Replacing the long-range repulsion in a nine-dot piece of the triangular lattice by a short-range lower bound

The dots, with one orbital each, lie on a triangular grid:

 1   2   3   4   5
   6       7   8   9

The 13 nearest-neighbour bonds are 1–2–3–4–5, 7–8–9, 1–6, 2–6, 3–7, 4–7, 4–8, 5–8 and 5–9. The Hamiltonian is H = −t Σ hᵢⱼ + U Σ nᵢ↑nᵢ↓ + Σ Vᵢⱼnᵢnⱼ, where hᵢⱼ = Σσ (c†ᵢσ cⱼσ + h.c.) hops along a bond. Here t = 1 and U = 4, so energies are in units of t. The last sum has each pair of dots once. At r spacings apart, Vᵢⱼ is 2/r rounded to 0.01.

E₀ is the lowest energy of this finite extended Hubbard model with four electrons. How much of the repulsion can a short-range model keep, while staying below it as an operator?

Bounds are rounded outwards (lower ones down, upper ones up), and the uniform repulsion W is rounded down. Errors come from the printed numbers.

Up to one-body terms the repulsion is ½Σᵢⱼ Vᵢⱼnᵢnⱼ, with Vᵢᵢ = U. Some of its rows are:
dot 1: 4.00, 2.00, 1.00, 0.67, 0.50, 2.00, 0.76, 0.55, 0.44
dot 2: 2.00, 4.00, 2.00, 1.00, 0.67, 2.00, 1.15, 0.76, 0.55
dot 3: 1.00, 2.00, 4.00, 2.00, 1.00, 1.15, 2.00, 1.15, 0.76
dot 4: 0.67, 1.00, 2.00, 4.00, 2.00, 0.76, 2.00, 2.00, 1.15
dot 5: 0.50, 0.67, 1.00, 2.00, 4.00, 0.55, 1.15, 2.00, 2.00
dot 6: 2.00, 2.00, 1.15, 0.76, 0.55, 4.00, 1.00, 0.67, 0.50
dot 7: 0.76, 1.15, 2.00, 2.00, 1.15, 1.00, 4.00, 2.00, 1.00
dot 8: 0.55, 0.76, 1.15, 2.00, 2.00, 0.67, 2.00, 4.00, 2.00

Put xᵢ = nᵢ − ρᵢ, with ρ = (0.64, 0.59, 0.24, 0.39, 0.44, 0.57, 0.26, 0.5, 0.37) rounded from the density of H's numerical ground state, so that Σxᵢ = 0; all eigenvalues below are on such neutral vectors. If V − W is positive semidefinite on them, dropping ½x·(V − W)x can only lower the energy. This is Onsager's argument, and it leaves the repulsion W and a one-body potential. The simpler model's ground state, tried in the full H, also gives an upper bound. A uniform on-site W can be as large as V's least eigenvalue, 1.262, whose charge pattern is (0.13, −0.41, 0.56, −0.44, 0.18, 0.10, −0.25, 0.38, −0.25). With W = 1.26, the dropped term's mean in H's numerical ground state is spread over V's eigenvectors as follows.

eigenvalue v | ⟨x²⟩ along it | ½(v − 1.26)⟨x²⟩
1.262 | 0.3760 | 0.0004
1.529 | 0.3672 | 0.049
1.697 | 0.4480 | 0.098
1.986 | 0.5028 | 0.183
2.345 | 0.3567 | 0.194
2.514 | 0.3325 | 0.208
4.042 | 0.2213 | 0.308
6.650 | 0.0595 | 0.160

A small semidefinite program then chooses, for each of two ranges, a W that is positive semidefinite on neutral vectors and makes that mean nearly least, and V − W ⪰ 0 is checked exactly after rounding. The table has each entry where some W isn't 0.

dot or pair | V | W on-site | W up to one bond
1 | 4.00 | 1.95 | 3.37
2 | 4.00 | 1.51 | 3.26
3 | 4.00 | 0.51 | 2.19
4 | 4.00 | 1.10 | 2.21
5 | 4.00 | 1.71 | 3.12
6 | 4.00 | 1.96 | 3.15
7 | 4.00 | 1.49 | 2.18
8 | 4.00 | 1.43 | 3.12
9 | 4.00 | 1.45 | 3.12
1–2 | 2.00 | 0 | 1.44
1–6 | 2.00 | 0 | 1.33
2–3 | 2.00 | 0 | 0.81
2–6 | 2.00 | 0 | 1.29
3–4 | 2.00 | 0 | 0.66
3–7 | 2.00 | 0 | 0.41
4–5 | 2.00 | 0 | 0.74
4–7 | 2.00 | 0 | 0.35
4–8 | 2.00 | 0 | 0.77
5–8 | 2.00 | 0 | 1.16
5–9 | 2.00 | 0 | 1.19
7–8 | 2.00 | 0 | 0.75
8–9 | 2.00 | 0 | 1.25

Each interacting model's energy is certified by Cholesky factorization in every spin sector, in about 0.1 s. The best determinant found gives −2.873, which is 0.260 above the last row's upper bound. Errors are measured from that bound, as shares of this correlation energy.

W | largest eigenvalue of V − W | dropped term's mean in H's state | Σ⟨nᵢ↑nᵢ↓⟩ in the simpler model | E₀ ≥ | E₀ ≤ | lower bound's error
none (Hartree) | 6.65 | 2.879 | 0.46 | −6.434 | −2.000 | 1270%
uniform on-site | 5.39 | 1.200 | 0.34 | −4.468 | −2.898 | 513%
on-site | 5.01 | 0.862 | 0.32 | −4.175 | −2.804 | 401%
up to one bond | 1.07 | 0.167 | 0.31 | −3.305 | −3.128 | 66%
all of V | 0.00 | 0.000 | 0.30 | −3.134 | −3.133 | –

Cutting V off in the fluctuations x, while keeping the one-body potential, isn't safe. Taking U alone or U and the bonds' Vᵢⱼ as W leaves least eigenvalues of −2.74 and −2.76 in V − W, and gives energies of about −0.812 and −2.969, both above E₀.